Using the spin of an open shell in a 2-RDM bound: 6 electrons in 6 orbitals of BAs at 3.10 Å

BAs, with its nuclei 3.10 Å apart along z. We keep 6 electrons in 6 atom-centred combinations of ROHF/def2-SVP orbitals of the triplet, and freeze the other 32. They are 1 = s(B), 2 = px(As), 3 = py(As), 4 = p(B→As), 5 = p(As→B), 6 = px(B).

H = Σ h_pq E_pq + ½ Σ (pq|rs)(E_pq E_rs − δ_qr E_ps), where E_pq = a_p†a_q + b_p†b_q, and a and b annihilate up and down electrons. Our bounds are for this finite model, defined by these rounded integrals, with h_pq = h_qp, (pq|rs) = (qp|rs) = (rs|pq) and all others zero. All energies are in millihartree.
h11 = −1864, h22 = −1501, h33 = −1508, h44 = −1621, h55 = −1557, h66 = −1615, h14 = −78, h15 = −43, h26 = −5, h45 = −48
(11|11) = 471, (11|22) = 168, (11|33) = 170, (11|44) = 451, (11|55) = 188, (11|66) = 457, (22|22) = 383, (22|33) = 340, (22|44) = 166, (22|55) = 344, (22|66) = 161, (33|33) = 385, (33|44) = 167, (33|55) = 346, (33|66) = 161, (44|44) = 473, (44|55) = 186, (44|66) = 428, (55|55) = 395, (55|66) = 176, (66|66) = 481
(13|13) = 1, (14|14) = 93, (15|15) = 2, (16|16) = 96, (23|23) = 22, (24|24) = 1, (25|25) = 23, (26|26) = 1, (34|34) = 1, (35|35) = 23, (45|45) = 3, (46|46) = 25, (56|56) = 1
(11|14) = 19, (11|15) = 5, (11|26) = −4, (11|45) = −3, (22|14) = 28, (22|15) = −9, (22|26) = −2, (33|14) = 29, (33|15) = −9, (33|26) = −2, (44|14) = −9, (44|15) = 7, (44|26) = −4, (44|45) = −5, (55|14) = 37, (55|15) = −9, (55|26) = −1, (55|45) = 1, (66|14) = 2, (66|15) = 4, (66|26) = −5, (66|45) = −4
(12|16) = −1, (12|25) = −1, (12|46) = 1, (13|34) = 1, (13|35) = −1, (14|15) = −1, (14|26) = 2, (14|45) = 7, (15|26) = 1, (15|45) = 2, (16|24) = 2, (16|25) = 4, (16|46) = −5, (16|56) = 1, (25|46) = 2, (25|56) = 1, (26|45) = 1

How cheaply can we narrow the window on the energy E of the lowest triplet, and how much comes from its spin alone? The variational 2-RDM (two-electron reduced density matrix) lower bound, or bootstrap, is a semidefinite program. Its unknowns are the one- and two-body moments (expectation values), and it minimizes ⟨H⟩ under conditions that the true state meets. The moments that it finds, the minimizer, need not be those of any state. They can be taken real, and averaged over spin rotations and the changes of orbitals' signs that leave H unchanged. For an open shell, averaging over rotations makes the program smaller but the bound weaker. We start with the sum rules ⟨N⟩ = 6, ⟨E_pq N⟩ = 6⟨E_pq⟩ and ⟨S²⟩ = 2, and with ⟨O†O⟩ ≥ 0 for every O that removes two electrons (the P condition), adds two (Q) or moves one (G). Our plan from the start is to take the state with Sz = S in place of the average over rotations. In the first step we compare that with some cheap conditions, and then we set a target for the gap. At each later step we try further conditions, going on to larger ones, up to a limit, if none gains much. We shortlist them by their results, and from that list keep the cheapest that meets the target, or else the cheapest that gains at least nine tenths as much as the best.

For orbital 1, say, α1 = a1†a1, β1 = b1†b1, α1′ = 1 − α1, n1 = E11, m1 = 2 − n1, q1 = n1 − 1, S1 is its spin, and z1 and s1 project on zero and single occupation. A configuration lists the number of electrons in each orbital. The upper bound comes from a trial state, here the lowest triplet eigenvector, at −6177.33. Its main configurations, with their weights rounded down, are 211110 76.3%, 211020 10.5%, 211200 3.5%, 111120 3.0%, 011112 2.7%, 111210 1.8%. Numbers are computed in floating point unless they are called proved. Proved bounds are rounded outwards. Unproved energies and gains can be off by 1 in their last digit, as we round them so that they add up. Working uses the printed numbers, an expectation value given without working uses the unrounded moments, and a 0 may be a small number rounded.

Step 1. P, Q and G give −6195.90, which leaves a gap of 18.57. We show a few of the moments, rounded, in units of 10⁻³. We mostly pick ones that differ a lot from the trial state's, or that a test below depends on.
moment | meaning | trial state | minimizer
n6 | electrons in px(B) | 81 | 364
z1 | s(B) empty | 34 | 69
q4n6 | excess electrons in p(B→As) times electrons in px(B) | −15 | −186
S1·S5 | spin correlation of s(B) and p(As→B) | −14 | −69
S2·S6 | spin correlation of px(As) and px(B) | 0 | −163
S4·S6 | spin correlation of p(B→As) and px(B) | −1 | 40
E41² | a pair from s(B) to p(B→As) | −9 | −169
Against the trial state, the minimizer changes the terms of H that move no electrons by −1.3. Among the others, it saves most on moving a pair from s(B) to p(B→As) (−14.9), then an electron from px(As) to px(B) (−5.3), then an electron from s(B) to p(As→B) (−4.6).

In this step we search separately for inequalities that involve the total spin, and reserve up to two numbered tests for them, even if other kinds of test promise more. To find the other numbered tests, we scan thousands of simple inequalities at the minimizer, and pick a few that it breaks, favouring short ones with a large estimated gain. For contrast, we sometimes add one that it meets.

(1) While s(B) holds one electron, the other orbitals have spin ½ or 3/2, to make 1 in all. Then S1·S = ½(S² + S1² − (S − S1)²) is 1 or −½. So S1·S ≥ −½ s1.
⟨S1·S⟩ = ⟨¾ s1 + S1·S2 + S1·S3 + S1·S4 + S1·S5 + S1·S6⟩ = ¾(83) + (−36) + (−17) + 7 + (−69) + 25 = −27.75
⟨½ s1 + S1·S⟩ = ½(83) + (−27.75) = 13.75, so it holds. The trial state gives 33.

(2) W = S1·S5 − S1·S6 vanishes unless s(B) has an unpaired electron. If only orbital 5 has one too, W ≥ −¾, and if only 6 has, W ≥ −¼. If both have, W is 0 in the quartet and ±½√3 in the doublets. So, rounding down, W ≥ −⅞ s1.
⟨⅞ s1 + S1·S5 − S1·S6⟩ = ⅞(83) + (−69) − 25 ≈ −21.4, which is impossible. The trial state gives 31. Mixing in 21.4/52.4 ≈ 41% of the trial state would repair it, so alone it can close at most that much of the gap.

Erdahl's T1 condition is ⟨O†O + OO†⟩ ≥ 0 for any sum O of products of three annihilators. The three-body terms cancel.
(3) This tests the amplitude for moving an electron from s(B) to p(B→As) with the T1 operators u = a1a4b6, v = a1b4a6 and w = a4b4a6, writing (u,v) for ⟨u†v + vu†⟩.
(u,u) = ⟨α1α4β6 + α1′α4′β6′⟩ = ⟨¼ m1 + ¼ n6 − ¼ m1q4 − ¼ m1n6 + ¼ q4n6 + ⅓ S1·S4 − ⅓ S1·S6 − ⅓ S4·S6⟩ = ¼(221) + ¼(364) − ¼(25) − ¼(285) + ¼(−186) + ⅓(7) − ⅓(25) − ⅓(40) ≈ 2.9
(v,v) = ⟨α1β4α6 + α1′β4′α6′⟩ = ⟨¼ m1 + ¼ n6 − ¼ m1q4 − ¼ m1n6 + ¼ q4n6 − ⅓ S1·S4 + ⅓ S1·S6 − ⅓ S4·S6⟩ = ¼(221) + ¼(364) − ¼(25) − ¼(285) + ¼(−186) − ⅓(7) + ⅓(25) − ⅓(40) ≈ 14.9
(w,w) = ⟨α4β4α6 + α4′β4′α6′⟩ = ⟨½ − ½ q4 − ½ s4 + ½ q4n6⟩ = 500 − ½(−277) − ½(649) + ½(−186) = 221
(u,v) = ⟨−a4†b6†b4a6⟩ = ⟨⅔ S4·S6⟩ = ⅔(40) ≈ 26.7
(u,w) = ⟨a6†b4†b6a1⟩ = ⟨⅙ E41n6 + ⅓ E61E46⟩ = ⅙(−28) + ⅓(−1) = −5
(v,w) = ⟨−a4†a1 + a4†a1β4 + a4†a1α6⟩ = ⟨−½ E41 + ½ E41n4 + ⅙ E41n6 − ⅙ E61E46⟩ = −½(−171) + ½(−33) + ⅙(−28) − ⅙(−1) = 64.5
For O = 3u − 3v + w, (O,O) = 9(2.9) + 9(14.9) + 221 − 18(26.7) + 6(−5) − 6(64.5) ≈ −516, which is impossible. The trial state gives 44.

T2 is like T1, but for products of a creator followed by two annihilators. Braces limit O to some orbitals. Three sets in braces give the orbitals for each of O's three factors. Doublet or quartet limits O to that spin. We can ask that a few orbitals have a positive reduced density matrix, with only the electron numbers and spins that the other orbitals can complete. Its higher moments are new unknowns, shared with any other condition on those orbitals.
A condition's cost is its number of Lagrange multipliers: one for an equation or inequality, and r(r + 1)/2 for each spin block with r rows, which makes 2034 for P, Q and G. Its least eigenvalue is that of its matrix at the current minimizer, in the moments' units, with a row for each distinct product of operators. Its gain is the rise in the bound when we add it and solve again. A density matrix has a row for each allowed state. Higher moments are chosen to make the least eigenvalue as large as possible, even where kept conditions share them.
Instead of averaging over rotations, we can take the member |ψ⟩ of the multiplet with Sz = S. Its up and down moments are then separate unknowns, the sum rules say that N↑ − 4, N↓ − 2 and S₊ = Σ a_p†b_p annihilate it, and each block has one change in Sz instead of one spin.
To search for good orbitals for a type of condition, we estimate the gains of many choices, solve with up to three of the most promising, and list the best. Other candidates may just take the orbitals of a numbered test. In all we solve with 13 conditions, and list 9.
condition | cost | least eigenvalue | gain
(2) alone | 1 | – | 0.49
(1) alone | 1 | – | 0.00
T1 on {1,4,6} | 37 | −30 | 3.21
T2 on {1,5} | 39 | −21 | 1.15
density matrix of {1,4,6} | 103 | −2.6 | 5.25
density matrix of {1,5,6} | 103 | −2.0 | 3.24
quartet T2 on {1,4,6}†{1,5,6}{4,5,6} | 171 | −25 | 2.12
T2 on {1,4,5}†{1,5}{1,4,5} | 345 | −38 | 4.88
P, Q and G for Sz = S | 5772 | – | 8.79
Taking Sz = S gains most in this table, but we put a low cap on the others' cost. Adding all of T1 instead would gain 14.20 at a cost of 2695. As planned, we take Sz = S from now on, and the gap falls to 9.78. We set a target of 2.

Step 2. The unit is now 10⁻⁴.
moment | meaning | trial state | minimizer
q2n6 | excess electrons in px(As) times electrons in px(B) | −112 | −310
α2 − β2 | spin density of px(As) | 9411 | 8361
α4 − β4 | spin density of p(B→As) | −3244 | −1946
S2·S6 | spin correlation of px(As) and px(B) | 0 | −1041
S4·S6 | spin correlation of p(B→As) and px(B) | −8 | 340

The negative eigenvalues of the whole T1 matrix, over spin orbitals, add up to −5152 in those units, with most weight on products of the orbitals 146 (19%), 145 (7%), 166 (7%) and 156 (5%). Those of T2 add up to −16154, led by 1†14 (5%), 1†15 (5%), 1†16 (4%) and 5†16 (3%).

(4) This tests the spins and occupations of s(B), p(B→As) and px(B) with the T1 operators u = a1a4b6, v = a1b4a6 and w = a1a5b6.
(u,u) = ⟨α1α4β6 + α1′α4′β6′⟩ = ⟨α1′ − α1′α4 − α1′β6 + α4β6⟩ = 955 − 603 − 670 + 383 = 65
(v,v) = ⟨α1β4α6 + α1′β4′α6′⟩ = ⟨α1′ − α1′β4 − α1′α6 + β4α6⟩ = 955 − 449 − 678 + 397 = 225
(w,w) = ⟨α1α5β6 + α1′α5′β6′⟩ = ⟨α1′ − α1′α5 − α1′β6 + α5β6⟩ = 955 − 843 − 670 + 1457 = 899
(u,v) = ⟨−a4†b6†b4a6⟩ = 324
(u,w) = ⟨−a5†a4α1′ + a5†a4β6⟩ = −(−10) + 254 = 264
(v,w) = ⟨−a5†b6†b4a6⟩ = 17
For O = 4u − 3v − w, (O,O) = 16(65) + 9(225) + 899 − 24(324) − 8(264) + 6(17) = −5822, which is impossible. The trial state gives 1289.

(5) X = α2 + β2 + α6 − 1 takes integer values, so X(X − 1) ≥ 0.
⟨½X(X − 1)⟩ = ⟨1 − α2 − β2 − α6 + α2β2 + α2α6 + β2α6⟩ = 10000 − 9222 − 861 − 1554 + 220 + 791 + 467 = −159, which is impossible. The trial state gives 2.5.

(6) The spin of s(B) can't pair fully with px(As) and p(As→B) at once. They have spin j ≤ 1, and its product with a spin ½ is at least −(j + 1)/2. So S1·(S2 + S5) ≥ −s1.
⟨s1 + S1·S2 + S1·S5⟩ = 757 + (−115) + (−477) = 165, so it holds. The trial state gives 394.

T2′ extends T2 by letting each of its two squares add its own single annihilators, on any of the same orbitals, to O. Spin-resolved P, Q and G count only the part of O|ψ⟩ whose spin equals its Sz = M ≥ 0. With O′ = [S₊, O] and O″ = [S₊, O′], its squared norm is ⟨O†O⟩ − ⟨O′†O′⟩/(2M + 2) + ⟨O″†O″⟩/(2(2M + 2)(2M + 3)).
We solve with 17 conditions, and list 12.
condition | cost | least eigenvalue | gain
(5) alone | 1 | – | 0.12
(4) with any coefficients | 6 | −225 | 0.81
(5) for every choice of orbitals | 30 | – | 0.18
(6) for every choice of orbitals | 60 | – | 0.00
T1 on {1,4,6} | 92 | −266 | 3.22
density matrix of {1,4,5} | 205 | – | 5.51
T2 on {1,4,5}†{1}{4,5} | 384 | −204 | 1.41
T1 on {1,6}{4,5,6}{4,5,6} | 400 | −351 | 7.08
T2′ on {1,5}†{4}{1,4,5} | 440 | −367 | 3.20
spin-resolved Q | 906 | −39 | 0.10
spin-resolved P | 906 | −145 | 0.07
spin-resolved G | 3960 | −231 | 1.51
We keep T1 on {1,6}{4,5,6}{4,5,6}, and the gap falls to 2.70.

Step 3.
moment | meaning | trial state | minimizer
q3n6 | excess electrons in py(As) times electrons in px(B) | 0 | 64
α2 − β2 | spin density of px(As) | 9411 | 8978
α4 − β4 | spin density of p(B→As) | −3244 | −2815
S2·S6 | spin correlation of px(As) and px(B) | 0 | −491
E41² | a pair from s(B) to p(B→As) | −87 | −576

The negative eigenvalues of T1 add up to −2122, led by 146 (10%), 226 (6%), 145 (6%) and 156 (6%). Those of T2 add up to −7310, led by 1†16 (4%), 1†14 (3%), 1†15 (3%) and 1†12 (3%).

(7) An orbital that is empty or doubly occupied acts as a spin ½ (Anderson's pseudospin), which adding a pair flips. W = ¼[(n3 − 1)(n6 − 1) + (E36² + E63²)] is a product of the pseudospins of py(As) and px(B). It is ¼ or −¾ if neither is singly occupied, and otherwise 0. So W ≤ ¼(1 − s3).
⟨¼(1 − s3) − W⟩ = ⟨¼ α6 + ¼ β6 + ½ α3β3 − ¼ α3α6 − ¼ β3α6 − ¼ α3β6 − ¼ β3β6 − a6†b6†b3a3⟩ = ¼(914) + ¼(927) + ½(5) − ¼(815) − ¼(137) − ¼(927) − ¼(26) − 6 = −19.5, which is impossible. The trial state gives 0.

We solve with 15 conditions, and list 10.
condition | cost | least eigenvalue | gain
(7) alone | 1 | – | 0.01
density matrix of {3,5} | 26 | – | 0.02
T1 on {1,4,5} | 92 | −82 | 0.29
T2 on {3,4}†{2,6}{2,6} | 116 | −49 | 0.05
density matrix of {1,4,5} | 205 | – | 1.00
T1 on {2,6}{2,6}{1,4,5} | 252 | −86 | 0.37
T2′ on {3}†{1,5}{1,4,5} | 392 | −33 | 0.07
spin-resolved P | 906 | −35 | 0.05
spin-resolved Q | 906 | −33 | 0.03
spin-resolved G | 3960 | −117 | 0.28
We keep the density matrix of {1,4,5}, and the gap falls to 1.70.

That meets the target. All three spin-resolved conditions, in place of our additions, would leave 8.19. Leaving out each addition in turn would lose 2.57 and 1.00. For comparison, P, Q and G for Sz = S would leave 0.67 with all of T1 at a cost of 8610, or 0.30 with all of T2′ at a cost of 109632.

For the conditions that we kept, the Lagrange multipliers write H as a constant plus terms with nonnegative expectation values (a sum-of-squares certificate, too long to print). Rounding them and the trial state, checking in exact arithmetic and rounding the result outwards proves −6179.04 ≤ E ≤ −6177.32.
Evaluating the certificate in the trial state shows where the remaining gap is, rounded so as to add up: 0.19 in P, 0.36 in Q, 0.89 in G, 0.17 in T1 on {1,6}{4,5,6}{4,5,6} and 0.09 in the density matrix of {1,4,5}.